Cutting planes from counting electrons and coupling spins: 3 electrons in 6 orbitals of BeGe⁺ at 4.75 Å

BeGe⁺, with its nuclei 4.75 Å apart along z. We keep 3 electrons in 6 localized ROHF/def2-TZVP orbitals of the doublet, and freeze the other 32. Filled in the mean field: 1 = s(Be). Half filled: 2 = px(Ge). Empty: 3 = py(Be), 4 = pz(Be), 5 = px(Be), 6 = pz(Ge).

H = Σ h_pq E_pq + ½ Σ (pq|rs)(E_pq E_rs − δ_qr E_ps), where E_pq = a_p†a_q + b_p†b_q, and a and b annihilate up and down electrons. Our bounds are for this finite model, defined by these rounded integrals, with h_pq = h_qp, (pq|rs) = (qp|rs) = (rs|pq) and all others zero. All energies are in millihartree.
h11 = −883, h22 = −783, h33 = −730, h44 = −738, h55 = −730, h66 = −794, h14 = −27, h16 = −6, h25 = −2, h46 = 9
(11|11) = 334, (11|22) = 117, (11|33) = 335, (11|44) = 335, (11|55) = 335, (11|66) = 132, (22|22) = 373, (22|33) = 107, (22|44) = 110, (22|55) = 107, (22|66) = 321, (33|33) = 365, (33|44) = 327, (33|55) = 326, (33|66) = 120, (44|44) = 369, (44|55) = 327, (44|66) = 124, (55|55) = 365, (55|66) = 120, (66|66) = 353
(13|13) = 70, (14|14) = 72, (15|15) = 70, (16|16) = 11, (26|26) = 21, (34|34) = 20, (35|35) = 19, (36|36) = 2, (45|45) = 20, (46|46) = 2, (56|56) = 2
(11|14) = 9, (11|16) = 34, (11|25) = 1, (11|46) = 4, (22|14) = 18, (22|16) = −30, (22|25) = −3, (22|46) = 4, (33|14) = −4, (33|16) = 37, (33|25) = 1, (33|46) = 2, (44|14) = −14, (44|16) = 35, (44|25) = 1, (44|46) = 1, (55|14) = −4, (55|16) = 37, (55|25) = 1, (55|46) = 2, (66|14) = 21, (66|16) = −33, (66|25) = −2, (66|46) = 4
(12|15) = 1, (12|26) = −3, (13|34) = −5, (13|36) = 12, (14|16) = −2, (14|46) = 10, (15|26) = −1, (15|45) = −5, (15|56) = 12

How far can a lower bound on the energy E of the lowest doublet be raised by linear inequalities that can be derived by hand, with no new matrix conditions? The variational 2-RDM (two-electron reduced density matrix) lower bound, or bootstrap, is a semidefinite program. Its unknowns are the one- and two-body moments (expectation values), and it minimizes ⟨H⟩ under conditions that the true state meets. The moments that it finds, the minimizer, need not be those of any state. They can be taken real, and averaged over spin rotations and the changes of orbitals' signs that leave H unchanged. For an open shell, averaging over rotations makes the program smaller but the bound weaker. We start with the sum rules ⟨N⟩ = 3, ⟨E_pq N⟩ = 3⟨E_pq⟩ and ⟨S²⟩ = ¾, and with ⟨O†O⟩ ≥ 0 for every O that removes two electrons (the P condition), adds two (Q) or moves one (G). At each step we try several further conditions, and keep the cheapest that gains at least nine tenths as much as the best.

For orbital 1, say, n1 = E11, q1 = n1 − 1, S1 is its spin, and s1 and d1 project on single and double occupation. A configuration lists the number of electrons in each orbital. The upper bound comes from a truncated configuration-interaction (CI) trial state, here CI in the configurations 210000, 010200, 010020, 012000, 110001 and 110100, at −2020.191. Its main configurations, with their weights rounded down, are 210000 90.1%, 010200 3.3%, 012000 2.9%, 010020 2.9%, 110001 0.53%, 110100 0.14%. We build several such states with the help of full CI, which is affordable here, and pick one with a small error. Full CI also guides the search, by showing how much is left to gain. Numbers are computed in floating point unless they are called proved. Proved bounds are rounded outwards. Unproved energies and gains can be off by 1 in their last digit, as we round them so that they add up. Working uses the printed numbers, an expectation value given without working uses the unrounded moments, and a 0 may be a small number rounded.

Step 1. P, Q and G give −2024.643, which leaves a gap of 4.452. We show a few of the moments, rounded, in units of 10⁻⁴. We mostly pick ones that differ a lot from the trial state's, or that a test below depends on.
moment | meaning | trial state | minimizer
d4 | pz(Be) doubly occupied | 331 | 353
n6 | electrons in pz(Ge) | 54 | 3808
s2 | px(Ge) singly occupied | 10000 | 7369
q2n5 | excess electrons in px(Ge) times electrons in px(Be) | 0 | −649
q2n6 | excess electrons in px(Ge) times electrons in pz(Ge) | 0 | −3098
S2·S4 | spin correlation of px(Ge) and pz(Be) | −1 | 121
E61 | an electron from s(Be) to pz(Ge) | 956 | −144
Against the trial state, the minimizer changes the terms of H that move no electrons by +4.79. Among the others, it saves most on moving an electron from s(Be) to pz(Ge) (−13.27).

To find the numbered tests, we scan thousands of simple inequalities at the minimizer, and pick a few that it breaks, favouring short ones with a large estimated gain.

(1) An odd number of electrons in pz(Be) and px(Be) leaves a net spin. With Y = 2 q2 + n4 + n5 + 2 n6 − 1 and T = S4 + S5, Y + 2Tz is odd, so its square is at least 1, and averaging over rotations gives 3Y² + 4T² ≥ 3.
⟨Y²⟩ = ⟨5 − 4 q2 − n4 − n5 − 4 s2 + 2 d4 + 2 d5 + 8 d6 + 4 q2n4 + 4 q2n5 + 8 q2n6 + 2 n4n5 + 4 n4n6 + 4 n5n6⟩ = 50000 − 4(−2631) − 878 − 698 − 4(7369) + 2(353) + 2(304) + 8(127) + 4(−376) + 4(−649) + 8(−3098) + 2(2) + 4(464) + 4(725) = 7678
⟨T²⟩ = ⟨¾ s4 + ¾ s5 + 2 S4·S5⟩ = ¾(171) + ¾(91) + 2(0) = 196.5
⟨3Y² + 4T² − 3⟩ = 3(7678) + 4(196.5) − 30000 = −6180, which is impossible. The trial state gives 0.

(2) The spin of px(Ge) can couple to pz(Be) only while that holds one electron, and S2·S4 is −¾ in a singlet and ¼ in a triplet. So S2·S4 ≤ ¼ s4.
⟨¼ s4 − S2·S4⟩ = ¼(171) − 121 ≈ −78, which is impossible. The trial state gives 4.6.

(3) X = q2 + n6, the electrons in px(Ge) and pz(Ge) less 1, takes integer values, so X² ≥ X.
⟨X⟩ = ⟨q2 + n6⟩ = −2631 + 3808 = 1177
⟨X²⟩ = ⟨1 + n6 − s2 + 2 d6 + 2 q2n6⟩ = 10000 + 3808 − 7369 + 2(127) + 2(−3098) = 497
⟨½X(X − 1)⟩ = ½(497) − ½(1177) = −340, which is impossible. The trial state gives 0.

A triangle inequality says that the probabilities of an occupation pattern on three spin orbitals and of its opposite have a nonnegative sum.
A condition's cost is its number of Lagrange multipliers: one for an equation or inequality, and r(r + 1)/2 for each spin block with r rows, which makes 2034 for P, Q and G. Its gain is the rise in the bound when we add it and solve again.
condition | cost | gain
(1) alone | 1 | 1.688
(2) alone | 1 | 0.010
(3) alone | 1 | 1.570
(3) for every choice of orbitals | 15 | 1.570
(2) for every choice of orbitals | 30 | 0.018
all triangle inequalities | 440 | 0.005
We keep (1) alone, and the gap falls to 2.764.

Step 2.
moment | meaning | trial state | minimizer
n6 | electrons in pz(Ge) | 54 | 2830
s2 | px(Ge) singly occupied | 10000 | 7761
S1·S2 | spin correlation of s(Be) and px(Ge) | 10 | 132
S1·S6 | spin correlation of s(Be) and pz(Ge) | −37 | −727
E61 | an electron from s(Be) to pz(Ge) | 956 | −135

(4) The spin of pz(Ge) can couple to s(Be) only while that holds one electron. So S1·S6 ≥ −¾ s1.
⟨¾ s1 + S1·S6⟩ = ¾(736) + (−727) = −175, which is impossible. The trial state gives 13.7.

(5) Let T = S1 + S6, the spin of s(Be) and pz(Ge), and R = S − T. They must couple to spin ½, so T·S = ½(S² + T² − R²) is 0 if T² = 0, and otherwise has these ranges: T² = ¾, −¼ to ¾; T² = 2, −½ to 1. So T² − T·S ≥ 0.
⟨T·R⟩ = ⟨S1·S2 + S1·S3 + S1·S4 + S1·S5 + S2·S6 + S3·S6 + S4·S6 + S5·S6⟩ = 132 + 0 + (−11) + (−2) + 62 + 0 + 18 + 35 = 234
With T·S = T² + T·R, ⟨T² − T·S⟩ = ⟨−T·R⟩ = −234, which is impossible. The trial state gives 12.6.

(6) While px(Ge) holds one electron, the other orbitals have spin 0 or 1, to make ½ in all. Then S2·S = ½(S² + S2² − (S − S2)²) is ¾ or −¼. So S2·S ≤ ¾ s2.
⟨S2·S⟩ = ⟨¾ s2 + S1·S2 + S2·S3 + S2·S4 + S2·S5 + S2·S6⟩ = ¾(7761) + 132 + 4 + 55 + (−3) + 62 ≈ 6071
⟨¾ s2 − S2·S⟩ = ¾(7761) − 6071 ≈ −250, which is impossible. The trial state gives 3.1.

condition | cost | gain
(4) alone | 1 | 0.249
(5) alone | 1 | 0.188
(6) alone | 1 | 0.140
(3) alone | 1 | 0.055
(6) for every choice of orbitals | 6 | 0.213
(5) for every choice of orbitals | 15 | 0.415
(3) for every choice of orbitals | 15 | 0.055
(4) for every choice of orbitals | 30 | 0.249
The last addition has cut the gain of (3) from 1.570 to 0.055. We keep (5) for every choice of orbitals, and the gap falls to 2.349.

Step 3.
moment | meaning | trial state | minimizer
n6 | electrons in pz(Ge) | 54 | 2638
s2 | px(Ge) singly occupied | 10000 | 7962
n5n6 | electrons in px(Be) times electrons in pz(Ge) | 0 | 601
q2n6 | excess electrons in px(Ge) times electrons in pz(Ge) | 0 | −2172
E61 | an electron from s(Be) to pz(Ge) | 956 | −115

(7) An odd number of electrons in py(Be) and px(Be) leaves a net spin. With Y = 2 q2 + n3 + n5 + 2 n6 − 1 and T = S3 − S5, Y + 2Tz is odd, so 3Y² + 4T² ≥ 3.
⟨Y²⟩ = ⟨5 − 4 q2 − n3 − n5 − 4 s2 + 2 d3 + 2 d5 + 8 d6 + 4 q2n3 + 4 q2n5 + 8 q2n6 + 2 n3n5 + 4 n3n6 + 4 n5n6⟩ = 50000 − 4(−2037) − 571 − 592 − 4(7962) + 2(286) + 2(282) + 8(91) + 4(−554) + 4(−579) + 8(−2172) + 2(0) + 4(536) + 4(601) = 9641
⟨T²⟩ = ⟨¾ s3 + ¾ s5 − 2 S3·S5⟩ = ¾(0) + ¾(29) − 2(0) = 21.75
⟨3Y² + 4T² − 3⟩ = 3(9641) + 4(21.75) − 30000 = −990, which is impossible. The trial state gives 0.

(8) An orbital that is empty or doubly occupied acts as a spin ½ (Anderson's pseudospin), which adding a pair flips. W = ¼[(n5 − 1)(n6 − 1) + (E56² + E65²)] is a product of the pseudospins of px(Be) and pz(Ge). It is ¼ or −¾ if neither is singly occupied, and otherwise 0. So W ≤ ¼(1 − s6).
⟨¼(1 − s6) − W⟩ = ⟨¼ n5 + ½ d6 − ¼ n5n6 − ½ E65²⟩ = ¼(592) + ½(91) − ¼(601) − ½(148) ≈ −31, which is impossible. The trial state gives 147. Mixing in 31/178 ≈ 17% of the trial state would repair it, so alone it can close at most that much of the gap.

condition | cost | gain
(7) alone | 1 | 0.120
(8) alone | 1 | 0.017
(4) alone | 1 | 0.000
(8) for every choice of orbitals | 30 | 0.017
(4) for every choice of orbitals | 30 | 0.000
all triangle inequalities | 440 | 0.000
We keep (7) alone, and the gap falls to 2.229.

Step 4.
moment | meaning | trial state | minimizer
n6 | electrons in pz(Ge) | 54 | 2575
s2 | px(Ge) singly occupied | 10000 | 7943
n3n6 | electrons in py(Be) times electrons in pz(Ge) | 0 | 565
q2n6 | excess electrons in px(Ge) times electrons in pz(Ge) | 0 | −2163
E61 | an electron from s(Be) to pz(Ge) | 956 | −104
Against the trial state, the minimizer changes the terms of H that move no electrons by +6.60. Among the others, it saves most on moving an electron from s(Be) to pz(Ge) (−10.65).

(9) An odd number of electrons in py(Be) and pz(Be) leaves a net spin. With Y = 2 q2 + n3 + n4 + 2 n6 − 1 and T = S3 + S4, Y + 2Tz is odd, so 3Y² + 4T² ≥ 3.
⟨Y²⟩ = ⟨5 − 4 q2 − n3 − n4 − 4 s2 + 2 d3 + 2 d4 + 8 d6 + 4 q2n3 + 4 q2n4 + 8 q2n6 + 2 n3n4 + 4 n3n6 + 4 n4n6⟩ = 50000 − 4(−2056) − 574 − 729 − 4(7943) + 2(287) + 2(329) + 8(87) + 4(−574) + 4(−541) + 8(−2163) + 2(1) + 4(565) + 4(531) = 9699
⟨T²⟩ = ⟨¾ s3 + ¾ s4 + 2 S3·S4⟩ = ¾(0) + ¾(70) + 2(0) = 52.5
⟨3Y² + 4T² − 3⟩ = 3(9699) + 4(52.5) − 30000 = −693, which is impossible. The trial state gives 0.

(10) W = ¼[(n3 − 1)(n6 − 1) + (E36² + E63²)] is a product of the pseudospins of py(Be) and pz(Ge). It is ¼ or −¾ if neither is singly occupied, and otherwise 0. So W ≤ ¼(1 − s6).
⟨¼(1 − s6) − W⟩ = ⟨¼ n3 + ½ d6 − ¼ n3n6 − ½ E63²⟩ = ¼(574) + ½(87) − ¼(565) − ½(155) ≈ −32, which is impossible. The trial state gives 147. So alone it can close at most 32/179 ≈ 18% of the gap.

condition | cost | gain
(9) alone | 1 | 0.059
(10) alone | 1 | 0.012
(8) alone | 1 | 0.033
(9) and (10) | 2 | 0.089
(10) for every choice of orbitals | 30 | 0.037
(8) for every choice of orbitals | 30 | 0.037
We keep (9) and (10), and the gap falls to 2.140.

One more scan finds no promising inequality that differs much from the earlier tests, so we stop.

Erdahl's T1 condition is ⟨O†O + OO†⟩ ≥ 0 for any sum O of products of three annihilators. The three-body terms cancel. T2 is like T1, but for products of a creator followed by two annihilators. T2′ extends T2 by letting each of its two squares add its own single annihilators, on any of the same orbitals, to O.
These four additions cost 19, and close 52% of the gap. Leaving out each addition in turn would lose 0.000, 0.442, 0.133 and 0.089. So (1) could now be dropped. For comparison, P, Q and G would leave 2.030 with all of T1 at a cost of 2695, or 3.589 with all of T2′ at a cost of 30201. On top of all of T2′, our inequalities would still gain 3.371, so it doesn't imply them all.

For the member of the multiplet with Sz = S, which S₊ annihilates, instead of the average over rotations, P, Q and G alone would cost 5772 and leave an energy gap of 0.269.

For the conditions that we kept, the Lagrange multipliers write H as a constant plus terms with nonnegative expectation values (a sum-of-squares certificate, too long to print). Rounding them and the trial state, checking in exact arithmetic and rounding the result outwards proves −2022.332 ≤ E ≤ −2020.191.
Evaluating the certificate in the trial state shows where the remaining gap is, rounded so as to add up: 0.314 in P, 0.764 in Q, 0.880 in G, 0.031 in (5) for every choice of orbitals and 0.151 in (9) and (10). The other conditions have under 0.001 each. Full CI gives −2020.365, so 0.174 of the gap is the trial state's own error.